Combining N-representability conditions on a budget: 12 electrons in 8 orbitals of NiH₃⁻

NiH₃⁻, trigonal planar at the metal. Bond lengths in Å: Ni–H2, Ni–H3, Ni–H4 1.52. We keep 12 electrons in 8 delocalized ROHF/def2-SVP orbitals of the triplet, named by their main parts, and freeze the other 20. Filled in the mean field: 1 = d(Ni) + d′(Ni), 2 = d(Ni) − d′(Ni) + d′′(Ni), 3 = d(Ni) − d′′(Ni), 4 = d′′(Ni) − σ(Ni–H2) − σ(Ni–H4), 5 = σ(Ni–H2) − σ(Ni–H4). Half filled: 6 = d′′′(Ni), 7 = d′′′′(Ni). Empty: 8 = s(Ni) − s(H2) − s(H3) − s(H4).

H = Σ h_pq E_pq + ½ Σ (pq|rs)(E_pq E_rs − δ_qr E_ps), where E_pq = a_p†a_q + b_p†b_q, and a and b annihilate up and down electrons. Our bounds are for this finite model, defined by these rounded integrals, with h_pq = h_qp, (pq|rs) = (qp|rs) = (rs|pq) and all others zero. Repulsion integrals under 15 were replaced by their mean field. All energies are in millihartree.
h11 = −8202, h22 = −8164, h33 = −8219, h44 = −4314, h55 = −4053, h66 = −8328, h77 = −8320, h88 = −3347, h13 = 1, h15 = −857, h16 = 97, h17 = 4, h23 = −142, h24 = −887, h26 = −2, h27 = 63, h28 = −282, h34 = 541, h36 = 3, h37 = −5, h38 = 655, h46 = 179, h47 = −333, h48 = −81, h56 = −589, h57 = −328, h67 = −33
(11|11) = 963, (11|22) = 882, (11|33) = 898, (11|44) = 400, (11|55) = 380, (11|66) = 916, (11|77) = 930, (11|88) = 357, (22|22) = 952, (22|33) = 894, (22|44) = 403, (22|55) = 375, (22|66) = 928, (22|77) = 907, (22|88) = 357, (33|33) = 973, (33|44) = 398, (33|55) = 367, (33|66) = 919, (33|77) = 927, (33|88) = 359, (44|44) = 366, (44|55) = 362, (44|66) = 398, (44|77) = 397, (44|88) = 308, (55|55) = 373, (55|66) = 372, (55|77) = 370, (55|88) = 309, (66|66) = 1009, (66|77) = 922, (66|88) = 357, (77|77) = 1009, (77|88) = 357, (88|88) = 309
(12|12) = 41, (13|13) = 36, (14|14) = 15, (15|15) = 36, (16|16) = 35, (17|17) = 28, (23|23) = 35, (24|24) = 37, (25|25) = 18, (26|26) = 26, (27|27) = 37, (34|34) = 21, (36|36) = 36, (37|37) = 32, (38|38) = 21, (45|45) = 133, (48|48) = 39, (58|58) = 48, (67|67) = 43
(11|15) = 126, (11|16) = −15, (11|23) = 15, (11|24) = 111, (11|27) = −21, (11|28) = 36, (11|34) = −71, (11|38) = −91, (11|46) = −20, (11|47) = 37, (11|56) = 70, (11|57) = 39, (22|15) = 110, (22|16) = −16, (22|23) = 21, (22|24) = 131, (22|28) = 40, (22|34) = −70, (22|38) = −90, (22|46) = −23, (22|47) = 42, (22|56) = 73, (22|57) = 41, (22|67) = 17, (33|15) = 117, (33|23) = 24, (33|24) = 123, (33|28) = 37, (33|34) = −84, (33|38) = −103, (33|46) = −24, (33|47) = 44, (33|56) = 74, (33|57) = 41, (44|48) = 40, (55|48) = 54, (66|13) = 15, (66|15) = 119, (66|16) = −16, (66|23) = 20, (66|24) = 126, (66|27) = −16, (66|28) = 40, (66|34) = −75, (66|38) = −95, (66|46) = −28, (66|47) = 40, (66|56) = 82, (66|57) = 39, (77|13) = −16, (77|15) = 122, (77|16) = −20, (77|23) = 26, (77|24) = 121, (77|28) = 38, (77|34) = −74, (77|38) = −96, (77|46) = −19, (77|47) = 46, (77|56) = 71, (77|57) = 45, (88|48) = 26
(14|45) = −34, (14|58) = −18, (15|24) = 29, (15|34) = −21, (15|38) = −20, (15|48) = −15, (15|56) = 15, (18|45) = −20, (24|34) = −20, (24|38) = −21, (24|56) = 17, (25|45) = −42, (25|58) = −19, (35|45) = 27, (45|58) = 66

What is the best lower bound on the energy E of the lowest triplet that we can find, if the conditions that we add to P, Q and G may cost 2000 in all? The variational 2-RDM (two-electron reduced density matrix) lower bound, or bootstrap, is a semidefinite program. Its unknowns are the one- and two-body moments (expectation values), and it minimizes ⟨H⟩ under conditions that the true state meets. The moments that it finds, the minimizer, need not be those of any state. They can be taken real, and averaged over spin rotations. For an open shell, averaging over rotations makes the program smaller but the bound weaker. We start with the sum rules ⟨N⟩ = 12, ⟨E_pq N⟩ = 12⟨E_pq⟩ and ⟨S²⟩ = 2, and with ⟨O†O⟩ ≥ 0 for every O that removes two electrons (the P condition), adds two (Q) or moves one (G).

For orbital 1, say, n1 = E11, m1 = 2 − n1, q1 = n1 − 1, S1 is its spin, and z1, s1 and d1 project on zero, single and double occupation. A configuration lists the number of electrons in each orbital. The upper bound comes from a truncated configuration-interaction (CI) trial state, here CI with at most two singly occupied orbitals, at −43425.264. Its main configurations, with their weights rounded down, are 22222110 91.8%, 22122120 3.1%, 12222120 2.4%, 21222210 0.58%, 22122210 0.45%, 12122220 0.35%. We build several such states with the help of full CI, which is affordable here, and pick one with a small error. Full CI also guides the search, by showing how much is left to gain. Numbers are computed in floating point unless they are called proved. Proved bounds are rounded outwards. Unproved energies and gains can be off by 1 in their last digit, as we round them so that they add up. Working uses the printed numbers, an expectation value given without working uses the unrounded moments, and a 0 may be a small number rounded.

P, Q and G give −43426.809, which leaves a gap of 1.545. We show a few of the moments, rounded, in units of 10⁻⁵. We mostly pick ones that differ a lot from the trial state's, or that a test below depends on.
moment | meaning | trial state | minimizer
d8 | orbital 8 doubly occupied | 235 | 408
q7 | excess electrons in d′′′′(Ni) | 6676 | 10995
s7 | d′′′′(Ni) singly occupied | 93323 | 89005
S3·S8 | spin correlation of orbital 3 and orbital 8 | 0 | −74
S7·S8 | spin correlation of d′′′′(Ni) and orbital 8 | 0 | 42
E42 | an electron from orbital 2 to orbital 4 | −472 | −1193
E51 | an electron from orbital 1 to orbital 5 | −884 | −1655
Against the trial state, the minimizer changes the terms of H that move no electrons by +10.33. Among the others, it saves most on moving an electron from orbital 2 to orbital 4 (−2.02), then an electron from orbital 1 to orbital 5 (−2.00), then an electron from orbital 3 to orbital 4 (−1.61).

Erdahl's T1 condition is ⟨O†O + OO†⟩ ≥ 0 for any sum O of products of three annihilators. The three-body terms cancel. T2 is like T1, but for products of a creator followed by two annihilators. The negative eigenvalues of the whole T1 matrix, over spin orbitals, add up to −553 in those units, with most weight on products of the orbitals 458 (34%), 488 (21%), 588 (16%) and 288 (7%). Those of T2 add up to −12462, led by 8†38 (3%), 8†48 (3%), 8†58 (3%) and 5†48 (3%).

To find the numbered tests, we scan thousands of simple inequalities at the minimizer, and pick a few that it breaks, favouring short ones with a large estimated gain.

(1) An odd number of electrons in orbital 3 leaves a net spin. With Y = m3 − 1 and T = S3 + 2 S8, Y + 2Tz is odd, so its square is at least 1, and averaging over rotations gives 3Y² + 4T² ≥ 3.
⟨Y²⟩ = ⟨1 − m3 + 2 z3⟩ = 100000 − 6962 + 2(63) = 93164
⟨T²⟩ = ⟨¾ s3 + 3 s8 + 4 S3·S8⟩ = ¾(6836) + 3(31) + 4(−74) = 4924
⟨3Y² + 4T² − 3⟩ = 3(93164) + 4(4924) − 300000 = −812, which is impossible. The trial state gives 9.6.

(2) The spin of orbital 8 can't pair fully with orbitals 2 and 3 at once. They have spin j ≤ 1, and its product with a spin ½ is at least −(j + 1)/2. So S8·(S2 + S3) ≥ −s8.
⟨s8 + S2·S8 + S3·S8⟩ = 31 + (−5) + (−74) = −48, which is impossible. The trial state gives 0.8.

(3) W = S3·S8 − 2 S5·S8 vanishes unless orbital 8 has an unpaired electron. If only orbital 3 has one too, W ≥ −¾, and if only 5 has, W ≥ −½. If both have, W is −¼ in the quartet and ¼ ± ½√7 in the doublets. So, rounding down, W ≥ −(9/8) s8.
⟨(9/8) s8 + S3·S8 − 2 S5·S8⟩ = (9/8)(31) + (−74) − 2(18) ≈ −75, which is impossible. The trial state gives 0.9.

(4) The spin of d′′′′(Ni) can couple to orbital 8 only while that holds one electron, and S7·S8 is −¾ in a singlet and ¼ in a triplet. So S7·S8 ≤ ¼ s8.
⟨¼ s8 − S7·S8⟩ = ¼(31) − 42 ≈ −34, which is impossible. The trial state gives 0.1.

Braces limit O to some orbitals. Three sets in braces give the orbitals for each of O's three factors. Doublet or quartet limits O to that spin.
A condition's cost is its number of Lagrange multipliers: one for an equation or inequality, and r(r + 1)/2 for each spin block with r rows, which makes 6304 for P, Q and G. Its least eigenvalue is that of its matrix at the current minimizer, in the moments' units, with a row for each distinct product of operators. Its gain is the rise in the bound when we add it and solve again.
These are the candidates, each tried on its own. Some come from the tests. The others are of types drawn at random, with any orbitals picked from many choices for a large estimated gain, at this minimizer or at the one with another candidate added.
condition | cost | least eigenvalue | gain
(a) (3) alone | 1 | – | 0.029
(b) (1) for every choice of orbitals | 56 | – | 0.017
(c) T1 on {8}{3,4,5}{2,3,4,5,6,7,8} | 543 | −46 | 0.052
(d) T1 on {2,3,4,5,8} | 875 | −75 | 0.179
(e) T1 on {1,3,4,5,8} | 875 | −39 | 0.065
(f) doublet T1 on {4,8}{3,4,5}{2,3,4,5,6,7} | 1176 | −50 | 0.064
(g) doublet T1 on {4,5,8}{3,4,5,8}{1,2,3,4,8} | 1275 | −71 | 0.229
(h) doublet T1 on {4,5,8}{3,4,5,8}{1,2,3,5,8} | 1275 | −71 | 0.229

Do the gains add? We try some pairs.
conditions | cost | sum of their gains | gain together
(a) and (b) | 57 | 0.046 | 0.029
(a) and (c) | 544 | 0.081 | 0.070
(a) and (d) | 876 | 0.208 | 0.197
(a) and (h) | 1276 | 0.258 | 0.247
(b) and (d) | 931 | 0.196 | 0.188
(b) and (h) | 1331 | 0.246 | 0.235
(c) and (e) | 1418 | 0.117 | 0.104
(c) and (g) | 1818 | 0.281 | 0.289
(c) and (h) | 1818 | 0.281 | 0.289
(d) and (f) | 2051 | 0.243 | 0.250
(d) and (g) | 2150 | 0.408 | 0.251
(f) and (h) | 2451 | 0.293 | 0.299
Of these pairs, (d) and (g) overlap most, by 0.157. (c) and (g) help each other most, by 0.008.

These are all the combinations that fit the budget and leave no room for another candidate.
conditions | cost | sum of their gains | gain together
(a), (b), (c) and (d) | 1475 | 0.277 | 0.253
(a), (b), (c) and (e) | 1475 | 0.163 | 0.130
(a), (b), (c) and (f) | 1776 | 0.162 | 0.094
(a), (b), (c) and (g) | 1875 | 0.327 | 0.299
(a), (b), (c) and (h) | 1875 | 0.327 | 0.299
(a), (b), (d) and (e) | 1807 | 0.290 | 0.275
We keep (a), (b), (c) and (g). Adding up the separate gains would have made the same choice.

The gap is now 1.246. What is still wrong with the minimizer?
moment | meaning | trial state | minimizer
d8 | orbital 8 doubly occupied | 235 | 379
q7 | excess electrons in d′′′′(Ni) | 6676 | 10107
s7 | d′′′′(Ni) singly occupied | 93323 | 89891
m1q7 | holes in orbital 1 times excess electrons in d′′′′(Ni) | 2889 | 4384
E51 | an electron from orbital 1 to orbital 5 | −884 | −1489
Against the trial state, the minimizer changes the terms of H that move no electrons by +8.16. Among the others, it saves most on moving an electron from orbital 1 to orbital 5 (−1.62), then an electron from orbital 2 to orbital 4 (−1.47), then an electron from orbital 3 to orbital 4 (−1.20).

The negative eigenvalues of T1 add up to −159, led by 588 (29%), 488 (28%), 458 (13%) and 558 (7%). Those of T2 add up to −9617, led by 8†38 (3%), 8†48 (3%), 8†58 (3%) and 8†78 (2%).

(5) An odd number of electrons in orbital 1 and d′′′′(Ni) leaves a net spin. With Y = m1 − q7 and T = S1 + S7 − 2 S8, Y + 2Tz is odd, so 3Y² + 4T² ≥ 3.
⟨Y²⟩ = ⟨1 + m1 + 2 z1 − s7 − 2 m1q7⟩ = 100000 + 4413 + 2(9) − 89891 − 2(4384) = 5772
⟨T²⟩ = ⟨¾ s1 + ¾ s7 + 3 s8 + 2 S1·S7 − 4 S1·S8 − 4 S7·S8⟩ = ¾(4394) + ¾(89891) + 3(25) + 2(6) − 4(7) − 4(55) ≈ 70553
⟨3Y² + 4T² − 3⟩ = 3(5772) + 4(70553) − 300000 = −472, which is impossible. The trial state gives 170.

T2′ extends T2 by letting each of its two squares add its own single annihilators, on any of the same orbitals, to O.
Leaving out each addition in turn would lose 0.000, 0.002, 0.052 and 0.221. So (3) could now be dropped. For comparison, P, Q and G would leave 1.129 with all of T1 at a cost of 15792, or 0.200 with all of T2′ at a cost of 164856.

For the member of the multiplet with Sz = S, which S₊ annihilates, instead of the average over rotations, P, Q and G alone would cost 18200 and leave an energy gap of 0.605.

For the conditions that we kept, the Lagrange multipliers write H as a constant plus terms with nonnegative expectation values (a sum-of-squares certificate, too long to print). Rounding them and the trial state, checking in exact arithmetic and rounding the result outwards proves −43426.511 ≤ E ≤ −43425.264.
Evaluating the certificate in the trial state shows where the remaining gap is, rounded so as to add up: 0.004 in P, 0.313 in Q, 0.639 in G, 0.063 in T1 on {8}{3,4,5}{2,3,4,5,6,7,8} and 0.227 in doublet T1 on {4,5,8}{3,4,5,8}{1,2,3,4,8}. The other conditions have under 0.001 each. Full CI gives −43425.417, so 0.153 of the gap is the trial state's own error.